Ising model on the sodalite net, with J₁, J₂, J₃, J₅ and h

The infinite sodalite net has sites (2,1,0), (1,2,0), (2,0,1), (0,2,1), (1,0,2), (0,1,2), repeated with periods (2,2,2), (2,−2,2) and (−2,2,2), with metric R² = x² + y² + z². Each site has a spin σ = ±1, and H = Σ J σᵢσⱼ − Σ h σᵢ, counting each pair once, with couplings labelled by symmetry class.

class | R² | example | pairs per site
1 | 2 | (2,1,0) to (1,2,0) | 2
2 | 4 | (2,−1,0) to (2,1,0) | 1
3 | 6 | (1,2,0) to (2,0,1) | 4
5 | 10 | (−2,1,0) to (1,2,0) | 4

Bound the ground-state energy per site, E₀, for (J₁, J₂, J₃, J₅, h) = (12, 4, −1, −4, 27), (−5, 2, 1, 1, 2) and (4, 3, 2, 2, 5).

With spatial averages M = ⟨σ⟩ and C = ⟨σᵢσⱼ⟩, the energy per site is E = 2J₁C₁ + J₂C₂ + 4J₃C₃ + 4J₅C₅ − hM. An inequality that holds in every state of a small cluster can be averaged over all the cluster's symmetry images. That makes it a linear constraint on these moments in any configuration, periodic or not. Below, a, b, c, … are the values on a cluster's sites, in order, and brackets give the classes of their pairs. Each step adds a constraint that the last optimum violates, and minimizes E again. The steps were picked from a wider search, with the final certificate known.

For (12, 4, −1, −4, 27), E = −27M + 24C₁ + 4C₂ − 4C₃ − 16C₅. Term by term, E ≥ −75 at the moments (M, C₁, C₂, C₃, C₅) = (1, −1, −1, 1, 1).
On the pair a (2,1,0), b (1,2,0) [in class 1], L₁ = ⟨(1−a)(1−b)⟩ = 1 − 2M + C₁ ≥ 0. It was −2 at the last optimum; now linear programming gives E ≥ −48 at (0, −1, −1, 1, 1).
On the triangle a (2,−1,0), b (1,2,0), c (3,2,0) [bc in class 2; ab, ac in 5], ⟨(b+c−a)²⟩ = 3 + 2C₂ − 4C₅ ≥ 1, as the sum is odd, so L₂ = 1 + C₂ − 2C₅ ≥ 0. It was −2; now E ≥ −40 at (0, −1, 1, 1, 1).
On (1,−2,0), (2,1,0), (2,0,1) [bc in 1; ac in 3; ab in 5], (b+c−a)² ≥ 1 gives L₃ = 1 + C₁ − C₃ − C₅ ≥ 0. It was −2; now E ≥ −32 at (0, −1, 1, −1, 1).
On (2,1,0), (1,2,0), (2,0,1) [ab, ac in 1; bc in 3], (a+b+c)² ≥ 1 gives L₄ = 1 + 2C₁ + C₃ ≥ 0. It was −2; now E ≥ −83/3 at (1/3, −1/3, 1, −1/3, 1).
On (2,−1,0), (2,1,0), (1,2,0) [bc in 1; ab in 2; ac in 5], (b+c−a)² ≥ 1 gives L₅ = 1 + C₁ − C₂ − C₅ ≥ 0. It was −4/3; now E ≥ −107/4 at (1/4, −1/2, 0, 0, 1/2).
On the square a (2,0,−1), b (2,−1,0), c (2,1,0), d (2,0,1) [ab, ac, bd, cd in 1; ad, bc in 2], ⟨(a+b+c+d−1)²⟩ = 5 − 8M + 8C₁ + 4C₂ ≥ 1, so L₆ = 1 − 2M + 2C₁ + C₂ ≥ 0. It was −1/2; now E ≥ −126/5 at (2/5, −1/5, 1/5, 1/5, 3/5).
On a (2,−1,0), b (2,1,0), c (1,2,0), d (3,2,0) [bc, bd in 1; ab, cd in 2; ac, ad in 5], ⟨(b+c+d−a−1)²⟩ = 5 − 4M + 4C₁ − 4C₅ ≥ 1, so L₇ = 1 − M + C₁ − C₅ ≥ 0. It was −1/5; now E ≥ −47/2 at (1/2, 0, 0, 1/2, 1/2).
On the tetrahedron a (2,0,−1), b (1,−2,0), c (2,1,0), d (2,0,1) [ac, cd in 1; ad in 2; ab, bd in 3; bc in 5], ⟨(a−b+c+d−1)²⟩ = 5 − 4M + 4C₁ + 2C₂ − 4C₃ − 2C₅ ≥ 1, so L₈ = 2 − 2M + 2C₁ + C₂ − 2C₃ − C₅ ≥ 0. It was −1/2; now E ≥ −45/2 at (1/2, 0, 0, 1/4, 1/2).
The certificate is E + 45/2 = 3L₁ + (1/4)L₂ + (7/4)L₆ + (27/2)L₇ + 2L₈, in which no term is negative. From above, a search of periodic cells suggests σ = −1 only at (1,0,−2), (1,−2,0), (2,1,0), (0,2,1), (0,−1,2), (2,0,3), with periods (4,4,0), (4,0,4), (0,4,4) (24-site cell). Per cell 24 of 48, 12 of 24, 36 of 96 and 24 of 96 pairs are antiparallel, which matches the optimum, so E₀ = −45/2.
Relative to the ordering energy (a uniformly random configuration’s energy minus this one’s), 45/2, the gap went 233%, 113%, 78%, 42%, 23%, 19%, 12%, 4.4%, 0, and dropping one constraint reopens it to 11% (L₁), 2.2% (L₂), 7.1% (L₆), 12% (L₇) or 4.4% (L₈). For general couplings the multipliers are h − 2J₁ on L₁, (2J₂ + 2J₃ + h − 4J₁ − 4J₅)/4 on L₂, (4J₁ + 2J₂ + 6J₃ + 4J₅ − h)/4 on L₆, (4J₁ − 2J₂ + 2J₃ − 4J₅ − h)/2 on L₇ and −2J₃ on L₈. Varying h alone, the proof holds for 26 ≤ h ≤ 34. Above 34 the structure is beaten by σ = +1 everywhere, with moments (1, 1, 1, 1, 1).

For (−5, 2, 1, 1, 2), E = −2M − 10C₁ + 2C₂ + 4C₃ + 4C₅. With L₁ to L₈, E ≥ −22 at (1, 1, −1, −1, −1).
On (−2,1,0), (1,2,0) [in class 5], L₉ = ⟨(1−a)(1−b)⟩ = 1 − 2M + C₅ ≥ 0. It was −2; now E ≥ −20 at (0, 1, −1, −1, −1).
On the sites of L₄, (b+c−a)² ≥ 1 gives L₁₀ = 1 − 2C₁ + C₃ ≥ 0. It was −2; now E ≥ −12 at (0, 1, −1, 1, −1).
On the sites of L₂, (a+b+c)² ≥ 1 gives L₁₁ = 1 + C₂ + 2C₅ ≥ 0. It was −2; now E ≥ −9 at (1/2, 1, −1, 1, 0).
On (2,−1,0), (2,1,0), (2,0,1) [ac, bc in 1; ab in 2], (a+b−c)² ≥ 1 gives L₁₂ = 1 − 2C₁ + C₂ ≥ 0. It was −2; now E ≥ −8 at (0, 1, 1, 1, −1).
On the sites of L₃, (a+b−c)² ≥ 1 gives L₁₃ = 1 − C₁ − C₃ + C₅ ≥ 0. It was −2; now E ≥ −15/2 at (1/4, 1/2, 0, 0, −1/2).
On the sites of L₇, ⟨(a−b+c+d−1)²⟩ = 5 − 4M − 4C₁ + 4C₅ ≥ 1, so L₁₄ = 1 − M − C₁ + C₅ ≥ 0. It was −1/4; now E ≥ −22/3 at (1/3, 1/3, −1/3, −1/3, −1/3).
On the tetrahedron a (2,0,−1), b (2,1,0), c (1,2,0), d (2,0,1) [ab, bc, bd in 1; ad in 2; ac, cd in 3], ⟨(a−b+c+d−1)²⟩ = 5 − 4M − 6C₁ + 2C₂ + 4C₃ ≥ 1, so L₁₅ = 2 − 2M − 3C₁ + C₂ + 2C₃ ≥ 0. It was −2/3; now E ≥ −50/7 at (1/7, 3/7, −1/7, −1/7, −3/7).
On a (2,0,−1), b (2,1,0), c (1,2,0), d (3,2,0), e (2,0,1) [ab, bc, bd, be in 1; ae, cd in 2; ac, ad, ce, de in 3], ⟨(a−b+c+d+e)²⟩ = 5 − 8C₁ + 4C₂ + 8C₃ ≥ 1, so L₁₆ = 1 − 2C₁ + C₂ + 2C₃ ≥ 0. It was −2/7; now E ≥ −7 at (0, 1/2, 0, 0, −1/2).
The certificate is E + 7 = 3L₁₀ + L₁₁ + (1/2)L₁₂ + 2L₁₄ + (1/2)L₁₆. Take σ = −1 only where x − y + z ≡ 1, 3 mod 8 (24-site cell). Per cell 12 of 48, 12 of 24, 48 of 96 and 72 of 96 pairs are antiparallel, which matches the optimum, so E₀ = −7.
Relative to the ordering energy, 7, the gap went 214%, 186%, 71%, 29%, 14%, 7.1%, 4.8%, 2.0%, 0, and dropping one constraint reopens it to 14% (L₁₀), 4.8% (L₁₁), 7.1% (L₁₄) or 2.0% (L₁₆). Dropping just L₁₂ costs nothing. The simpler choice of σ = −1 only where x + y + z ≡ 0 mod 3 (18-site cell) has moments (1/3, 1/3, −1/3, 0, −1/3), so the certificate's nonzero term is L₁₀ = 1/3, and it lies 3·(1/3) = 1 above the lower bound.

For (4, 3, 2, 2, 5), E = −5M + 8C₁ + 3C₂ + 8C₃ + 8C₅. With L₁ to L₁₆, E ≥ −13 at (0, 0, 1, −1, −1).
On the sites of L₃, (a+b+c)² ≥ 1 gives L₁₇ = 1 + C₁ + C₃ + C₅ ≥ 0. It was −1; now E ≥ −101/10 at (3/10, −1/10, −1/5, −1/2, −2/5).
On a (2,0,−1), b (0,2,−1), c (2,−1,0), d (2,1,0), e (−1,2,0), f (1,2,0), g (3,2,0), k (2,3,0), l (2,0,1), m (0,2,1), o (0,−1,2), p (−1,0,2), r (1,0,2), s (3,0,2), t (0,1,2), u (0,3,2), v (2,0,3), w (0,2,3), add these lines, whose means follow the arrows:
  −3(a + b + c + e + g + k + o + p + s + u + v + w) − 6(d + f + l + m + r + t) → −72M
  6(ad + bf + cl + dg + em + fk + ls + mu + or + pt + rv + tw) + 4(ac + be + gk + op + sv + uw) + 3(df + dl + fm + lr + mt + rt) → 114C₁
  4(al + bm + cd + dk + ef + fg + lv + mw + ot + pr + rs + tu) → 48C₂
  9(dm + dr + fl + ft + lt + mr) + 4(af + bd + cr + ds + et + fu + gl + km + lo + mp + rw + tv) + 2(ag + bk + cs + eu + ov + pw) → 114C₃
  5(ar + bt + cf + de + dv + fw + gm + kl + lp + mo + ru + st) + 4(ak + as + bg + bu + cg + cv + ek + ew + os + ow + pu + pv) → 108C₅
Over 2¹⁸ states the least sum is −96, so L₁₈ = 16 − 12M + 19C₁ + 8C₂ + 19C₃ + 18C₅ ≥ 0. It was −39/5; now E ≥ −166/23 at (3/23, −14/23, 11/23, 8/23, −17/23).
On the sites of L₁₈, add:
  −2(a + b + c + e + g + k + o + p + s + u + v + w) − 4(d + f + l + m + r + t) → −48M
  4(ad + bf + cl + dg + em + fk + ls + mu + or + pt + rv + tw) + 2(ac + be + df + dl + fm + gk + lr + mt + op + rt + sv + uw) → 72C₁
  2(al + bm + cd + dk + ef + fg + lv + mw + ot + pr + rs + tu) → 24C₂
  4(dm + dr + fl + ft + lt + mr) + 2(af + ag + bd + bk + cr + cs + ds + et + eu + fu + gl + km + lo + mp + ov + pw + rw + tv) → 60C₃
  3(ak + as + bg + bu + cg + cv + ek + ew + os + ow + pu + pv) + 2(ar + bt + cf + de + dv + fw + gm + kl + lp + mo + ru + st) → 60C₅
Over 2¹⁸ states the least sum is −56, so L₁₉ = 14 − 12M + 18C₁ + 6C₂ + 15C₃ + 15C₅ ≥ 0. It was −35/23, but (3/23, −7/69, 11/23, −11/69, −17/23) still reaches −166/23.
On a cluster of 18 sites, optimized weights (not listed), checked on all 2¹⁸ states, give L₂₀ = 53 − 42M + 51C₁ + 18C₂ + 60C₃ + 60C₅ ≥ 0. It was −68/23; now E ≥ −1648/231 at (5/231, −53/231, 25/77, −25/231, −51/77).
On the sites of L₁₈, add:
  6(ac + be + gk + op + sv + uw) + 5(ad + bf + cl + dg + em + fk + ls + mu + or + pt + rv + tw) → 96C₁
  4(al + bm + cd + dk + ef + fg + lv + mw + ot + pr + rs + tu) → 48C₂
  6(ag + bk + cs + eu + ov + pw) + 4(af + bd + cr + dm + dr + ds + et + fl + ft + fu + gl + km + lo + lt + mp + mr + rw + tv) → 108C₃
  7(ak + as + bg + bu + cg + cv + ek + ew + os + ow + pu + pv) + 5(ar + bt + cf + de + dv + fw + gm + kl + lp + mo + ru + st) → 144C₅
Over 2¹⁸ states the least sum is −100, so L₂₁ = 25 + 24C₁ + 12C₂ + 27C₃ + 36C₅ ≥ 0. It was −260/77; now E ≥ −106/15 at (1/15, −11/45, 19/45, −1/3, −19/45).
The certificate is E + 106/15 = (6/25)L₁₇ + (9/50)L₁₈ + (3/25)L₁₉ + (1/30)L₂₀ + (1/50)L₂₁. Take σ = −1 only at (2,1,0), (1,2,0), (0,1,2), with periods (2,2,2), (2,−2,2), (−2,2,2) (6-site cell). Per cell 8 of 12, 2 of 6, 16 of 24 and 16 of 24 pairs are antiparallel, and the moments are (0, −1/3, 1/3, −1/3, −1/3), so −106/15 ≤ E₀ ≤ −7. The gap, (1/30)·2 = 1/15, comes from L₂₀ = 2. The search did not close it.
Relative to the ordering energy, 7, the gap went 86%, 44%, 3.1%, 3.1%, 1.9%, 0.95%, and dropping one constraint widens it to 1.2% (L₁₇), 3.5% (L₁₈), 3.0% (L₁₉), 2.9% (L₂₀) or 1.9% (L₂₁).

The searches whose results were kept took 6 s.